Anticommutation bounds for the Kitaev–Γ model on a pair of 4-rings joined through a linking site

With Pauli matrices X, Y, Z on 9 sites, H is the sum of
−XᵢXⱼ − YᵢZⱼ − ZᵢYⱼ on i–j = 1–4, 2–3, 5–6, 7–8
−YᵢYⱼ − XᵢZⱼ − ZᵢXⱼ on i–j = 1–2, 5–9, 6–7
−ZᵢZⱼ − XᵢYⱼ − YᵢXⱼ on i–j = 1–9, 3–4, 5–8
Bound its lowest eigenvalue E₀.

Bounds, including those on the stars' eigenvalues, are rounded outwards (lower ones down, upper ones up). Percentages come from the printed bounds.

The 30 terms alone give E₀ ≥ −30×1 = −30. If strings P anticommute in pairs, (Σ cP)² = Σ c². Split H into such groups, and add up their minima:
  −X₁X₄ − Z₁X₂ − Y₁X₉ ≥ −√3
  −Y₁Z₄ − X₁Z₂ − Z₁Z₉ ≥ −√3
  −Z₁Y₄ − Y₁Y₂ − X₁Y₉ ≥ −√3
  −X₂X₃ − Y₃X₄ ≥ −√2
  −Y₂Z₃ − X₃Y₄ ≥ −√2
  −Z₂Y₃ − Z₃Z₄ ≥ −√2
  −X₅X₆ − Y₅Y₉ − Z₅Z₈ ≥ −√3
  −Y₅Z₆ − Z₅X₉ − X₅Y₈ ≥ −√3
  −Z₅Y₆ − X₅Z₉ − Y₅X₈ ≥ −√3
  −X₇X₈ − Y₆Y₇ ≥ −√2
  −Y₇Z₈ − X₆Z₇ ≥ −√2
  −Z₇Y₈ − Z₆X₇ ≥ −√2
So E₀ ≥ −6×√3 − 6×√2 ≥ −18.878.

Or split H into stars, each with half of each of one site's bonds. Their lowest eigenvalues are at least −2.501 for {1,5} and −2.001 for {2,3,4,6,7,8,9}, so E₀ ≥ −19.009.

From above, take a stabilizer state with X₇X₈ = Y₇Z₈ = Y₁Y₂ = X₁Z₂ = Y₅Y₉ = X₅Z₉ = Z₃Z₄ = X₃Y₄ = +1. Then Z₇Y₈ = X₇X₈·Y₇Z₈ = +1, Z₁X₂ = Y₁Y₂·X₁Z₂ = +1, Z₅X₉ = Y₅Y₉·X₅Z₉ = +1 and Y₃X₄ = Z₃Z₄·X₃Y₄ = +1. The other 18 terms average 0, as each anticommutes with one of these (X₁X₄ with Y₁Y₂, Y₁Z₄ with X₁Z₂, Z₁Y₄ with Y₁Y₂, X₂X₃ with Y₁Y₂, Y₂Z₃ with X₁Z₂, Z₂Y₃ with Y₁Y₂, X₅X₆ with Y₅Y₉, Y₅Z₆ with X₅Z₉, …). So E₀ ≤ −12×1 = −12.

Diagonalization certifies −17.43596 ≤ E₀ ≤ −17.43595. Relative to that upper bound, the groups are 8.3% off, the stars 9.0% and the stabilizer state 31%. A moment bound minimizes ⟨H⟩ requiring only ⟨O†O⟩ ≥ 0, for O in the span of 1 and:
  the 27 single Paulis (108 moments after symmetry): no gain over −30
  the 30 terms, knowing only which anticommute (Lovász): E₀ ≥ −18.878, 8.3% off
  the terms, with their true products (339 moments): E₀ ≥ −18.232, 4.6% off
  + all strings on a site or bond (738 moments, 0.2 s): E₀ ≥ −17.723, 1.6% off
  + products of touching terms (2748 moments, 6 s): E₀ ≥ −17.467, 0.18% off

Uncertified means of each type of term:
term | Lovász | last relaxation | a ground state
XX | 0.642 | 0.613 | 0.614
YZ | 0.642 | 0.613 | 0.614
ZY | 0.642 | 0.613 | 0.614
YY | 0.620 | 0.562 | 0.559
XZ | 0.620 | 0.562 | 0.559
ZX | 0.620 | 0.562 | 0.559
ZZ | 0.620 | 0.562 | 0.559
XY | 0.620 | 0.562 | 0.559
YX | 0.620 | 0.562 | 0.559